20 + 3 + 1 unequal charges on the sphere S² with the Coulomb repulsion 1/r

24 classical particles lie on the unit sphere in ℝ³: 20 of kind A with charge q = 1, 3 of kind B with charge q = 3 and 1 of kind C with charge q = 4. A pair at chord distance r has the energy qq′ times 1/r. Enclose the lowest total energy E₀.

Bounds are rounded outwards (lower ones down, upper ones up). Unless stated otherwise, gaps come from the printed bounds.

With t = x·y = 1 − r²/2, two unit charges have f(t) = 1/(2 − 2t)^(1/2). The zonal polynomials of S² are P₁ = t, P₂ = (3t² − 1)/2, P₃ = (5t³ − 3t)/2, P₄ = (35t⁴ − 30t² + 3)/8, … By the addition theorem, Σ_ij z_i z_j P_k(t_ij) ≥ 0 for any weights z.

First take z = q. Then any h = Σ c_k P_k ≤ f with c₁, c₂, … ≥ 0 gives E₀ ≥ [1089c₀ − 63h(1)]/2, as Σq = 33 and Σq² = 63. That is the Delsarte–Yudin problem for M = 121/7 ≈ 17.286 equal particles. If their low multipoles vanished, a particle's partners would have Σ t^j = M⟨t^j⟩ − 1, with the uniform average ⟨t^j⟩, that is −1, 4.7619, −1, 2.4571, −1, 1.4694, … The best h of degree m touches f at the nodes t of their Gauss or Radau rule, with weights w, and proves 31.5 Σ w f. The table uses the unrounded t and w.
m | t (w) | f(t) | lower bound
1 | −0.061 (16.29) | 0.6863 | 352.0
2 | −1 (4.02), 0.246 (12.27) | 0.5000, 0.8144 | 377.9
3 | −0.613 (7.93), 0.462 (8.35) | 0.5568, 0.9642 | 392.8
4 | −1 (1.71), −0.363 (8), 0.551 (6.57) | 0.5000, 0.6056, 1.055 | 397.98
5 | −0.813 (4.01), −0.149 (6.81), 0.599 (5.46) | 0.5252, 0.6597, 1.117 | 400.12
6 | −1 (0.61), −0.727 (4.07), −0.100 (6.33), 0.606 (5.28) | 0.5000, 0.5381, 0.6742, 1.127 | 400.35

A single h touches f at the same t for all pairs, whatever their charges. Instead give pairs of the kinds a and b their own h_ab = c_ab + Σ G_k[a, b] P_k ≤ f. If the matrices G_k are positive semidefinite, each multipole term T_k = ½ Σ_ij q_i q_j G_k[a_i, a_j] P_k(t_ij) is nonnegative, and E is a constant plus Σ_pairs qq′(f − h_ab) + Σ T_k. A certificate of degree 3, checked in interval arithmetic, is
h_AA = 0.8249 + 0.557 P₁ + 0.31 P₂ + 0.155 P₃
h_AB = 0.8186 + 0.51 P₁ + 0.257 P₂ + 0.1 P₃
h_AC = 0.8136 + 0.49 P₁ + 0.234 P₂ + 0.082 P₃
h_BB = 0.8075 + 0.469 P₁ + 0.214 P₂ + 0.066 P₃
h_BC = 0.8006 + 0.449 P₁ + 0.194 P₂ + 0.054 P₃
The lone C has no pair of its own, and G_k[C, C] = 0.432, 0.177, 0.045. The G_k pass an exact positivity test, with determinants 1.0×10⁻⁶, 1.1×10⁻⁷, 1.9×10⁻⁷. The constant is qq′c_ab for each pair, less ½q² Σ_k G_k[a, a] for each particle:
E₀ ≥ 190 × 0.8249 + 180 × 0.8186 + 80 × 0.8136 + 27 × 0.8075 + 36 × 0.8006 − 10 × 1.022 − 13.5 × 0.749 − 8 × 0.654 = 394.2276.

Semidefinite programs give the best certificates. The middle columns are the dual optimum's nearest shell with at least 0.05 partners, as t (partners), and are uncertified.
degree | A around A | A around B | A around C | B around B | B around C | lower bound | seconds
1 | −0.004 (19) | −0.069 (20) | −0.103 (20) | −0.138 (2) | −0.174 (3) | 352.4 | 0.06
2 | 0.324 (14.88) | 0.233 (14.32) | 0.185 (13.36) | 0.131 (1.54) | 0.077 (3) | 378.7 | 0.09
3 | 0.558 (9.85) | 0.44 (9.83) | 0.375 (10.72) | 0.305 (1.37) | 0.231 (1.6) | 394.4 | 0.1
5 | 0.729 (5.84) | 0.563 (6.27) | 0.461 (9.97) | 0.367 (1.76) | 0.249 (0.58) | 403.72 | 0.2
8 | 0.774 (3.77) | 0.617 (7.24) | 0.555 (7.61) | −0.164 (1.92) | −0.232 (1.81) | 405.859 | 0.3
13 | 0.774 (3.75) | 0.623 (7) | 0.558 (7.49) | −0.088 (1.61) | −0.243 (1.4) | 405.908 | 0.6
22 | 0.774 (3.75) | 0.624 (6.97) | 0.558 (7.48) | −0.076 (1.48) | −0.265 (1.65) | 405.912 | 1.4

The best of 800 numerical descents (point group Cs) has its nearest pairs in these ranges (up to four in a row).
pairs | t (partners) | energy of all such pairs
A around A | 0.81 to 0.6 (3.9), 0.54 to 0.48 (0.2), 0.34 to 0.12 (4.8), −0.13 to −0.45 (5.8) | 157.5443
A around B | 0.64 to 0.6 (7), 0.23 to 0.04 (4.67), −0.21 to −0.22 (1), −0.31 (0.67) | 146.6864
A around C | 0.59 to 0.55 (7), 0.13 (2), 0.04 (2), −0.2 (1) | 61.8576
B around B | −0.12 (1.33), −0.89 (0.67) | 16.6518
B around C | −0.17 to −0.23 (3) | 23.3230
So 405.912 ≤ E₀ ≤ 406.064. Relative to the correlation energy (the 106.9 saved over random positions), the gap is 5.3% with a single h of degree 6, and with matrices 50% at degree 1, 26% at 2, 11% at 3, 2.2% at 5, 0.19% at 8, 0.15% at 13 and 0.14% at 22.

From unrounded values, the last gap comes from f − h on AA pairs (37%), T₉ (12%), T₈ (10%), T₆ (5%) and other terms, each no larger (36% in all). In the degree-22 certificate, the top eigenvectors of G₁, G₂, …, times the charges, weight a C 3.28, 2.62, 1.87, 1.05, 0.22, −0.57, −1.28, −1.83 times as much as an A, against the charge ratio 4.